Ground-state phase diagram of the lattice gas on the layered tetragonal lattice

The infinite layered tetragonal lattice consists of the integer points (x, y, z), with metric R² = 2x² + 2y² + 3z². Each site has an occupation n = 0 or 1, and H = Σ V nᵢnⱼ + Σ W nᵢnⱼnₖ − Σ μ nᵢ, counting each pair once, with couplings labelled by symmetry class. W acts on every image of the right triangle (0,0,0), (1,0,0), (0,1,0) (4 per site).

class | R² | example | pairs per site
1 | 2 | (0,0,0) to (1,0,0) | 2
2 | 3 | (0,0,0) to (0,0,1) | 1

Bound the ground-state energy per site, E₀, for all real V₁, V₂, W and μ.

With spatial averages θ = ⟨n⟩, P = ⟨nᵢnⱼ⟩ and T = ⟨nᵢnⱼnₖ⟩, the energy per site is E = −μθ + 2V₁P₁ + V₂P₂ + 4WT. An inequality that holds in every state of a small cluster can be averaged over all the cluster's symmetry images. That makes it a linear constraint on these moments in any configuration, periodic or not. Below, a, b, c, … are the values on a cluster's sites, in order, and brackets give the classes of their pairs.

On the pair a (0,0,0), b (0,0,1) [in class 2], L₁ = ⟨b(1−a)⟩ = θ − P₂ ≥ 0.
On the sites of L₁, L₂ = ⟨(1−a)(1−b)⟩ = 1 − 2θ + P₂ ≥ 0.
On (0,0,0), (1,0,0) [in class 1], L₃ = ⟨(1−a)(1−b)⟩ = 1 − 2θ + P₁ ≥ 0.
On the right triangle a (0,0,0), b (1,0,0), c (0,1,0) [ab, ac in class 1; abc in T], ⟨ab(1−c) + ac(1−b)⟩ = 2P₁ − 2T, so L₄ = P₁ − T ≥ 0.
On the sites of L₄, L₅ = ⟨a(1−b)(1−c)⟩ = θ − 2P₁ + T ≥ 0.
On the square a (0,0,0), b (1,0,0), c (0,1,0), d (1,1,0), add these lines, whose means follow the arrows:
  −(a + b + c + d) → −4θ
  abc + abd + acd + bcd → 4T
Over 2⁴ states the least sum is −2, so L₆ = 1 − 2θ + 2T ≥ 0.

These, with the obvious P₂ ≥ 0 and T ≥ 0, enclose a polytope with 9 vertices. As E is linear, its least value at a vertex bounds E₀ from below.

vertex | k with Lₖ = 0 | θ | P₁ | P₂ | T | E
I | 1, 2, 3, 4, 5 | 1 | 1 | 1 | 1 | 2V₁ + V₂ + 4W − μ
II | 1, 4, 5 | 0 | 0 | 0 | 0 | 0
III | 2, 4, 5 | 1/2 | 1/2 | 0 | 1/2 | (2V₁ + 4W − μ)/2
IV | 1, 5, 6 | 1/2 | 1/4 | 1/2 | 0 | (V₁ + V₂ − μ)/2
V | 2, 5, 6 | 1/2 | 1/4 | 0 | 0 | (V₁ − μ)/2
VI | 1, 3, 4, 6 | 1/2 | 0 | 1/2 | 0 | (V₂ − μ)/2
VII | 2, 3, 4, 6 | 1/2 | 0 | 0 | 0 | −μ/2
VIII | 1, 3, 5, 6 | 3/4 | 1/2 | 3/4 | 1/4 | (4V₁ + 3V₂ + 4W − 3μ)/4
IX | 2, 3, 5, 6 | 3/4 | 1/2 | 1/2 | 1/4 | (4V₁ + 2V₂ + 4W − 3μ)/4

Periodic structures realize these:
I: the full lattice.
II: the empty lattice.
III: particles only where z ≡ 0 mod 2 (2-site cell, space group P4/mmm).
IV: particles only where y ≡ 0 mod 2 (2-site cell, space group Pmmm).
V: particles only where y + z ≡ 0 mod 2 (2-site cell, space group Cmmm).
VI: particles only where x + y ≡ 0 mod 2 (2-site cell, space group P4/mmm).
VII: particles only where x + y + z ≡ 0 mod 2 (2-site cell, space group I4/mmm).
VIII: vacancies only at (0,0,0), with periods (0,0,1), (2,0,0), (0,2,0) (4-site cell, space group P4/mmm).
IX: vacancies only at (0,0,0), with periods (1,1,1), (1,−1,1), (−1,1,1) (4-site cell, space group I4/mmm).

As all 9 are realized, the bound is always exact. A realized vertex is a ground state wherever no adjacent vertex (in brackets) is lower, for example:
VII: 4V₁ + 2V₂ + 8W ≥ μ (I), μ ≥ 0 (II), V₁ + 2W ≥ 0 (III), V₁ ≥ 0 (V), V₂ ≥ 0 (VI), 4V₁ + 2V₂ + 4W ≥ μ (IX).
VIII: 4V₁ + V₂ + 12W ≥ μ (I), μ ≥ 2V₁ + V₂ + 4W (IV), μ ≥ 4V₁ + V₂ + 4W (VI), V₂ ≤ 0 (IX).
IX: 4V₁ + 2V₂ + 12W ≥ μ (I), μ ≥ 2V₁ + 2V₂ + 4W (V), μ ≥ 4V₁ + 2V₂ + 4W (VII), V₂ ≥ 0 (VIII).

The last table starts from the box in which each moment has its own range, and admits the Lₖ by cluster size. It counts the region's vertices and those that a structure realizes. The searches whose results were kept took 0.03 s, with candidate clusters and inequalities already listed.

inequalities | vertices | realized | relative volume
none | 16 | 2 | 106
up to 2 sites | 12 | 4 | 22.1
up to 3 sites | 8 | 6 | 1.07
up to 4 sites | 9 | 9 | 1.00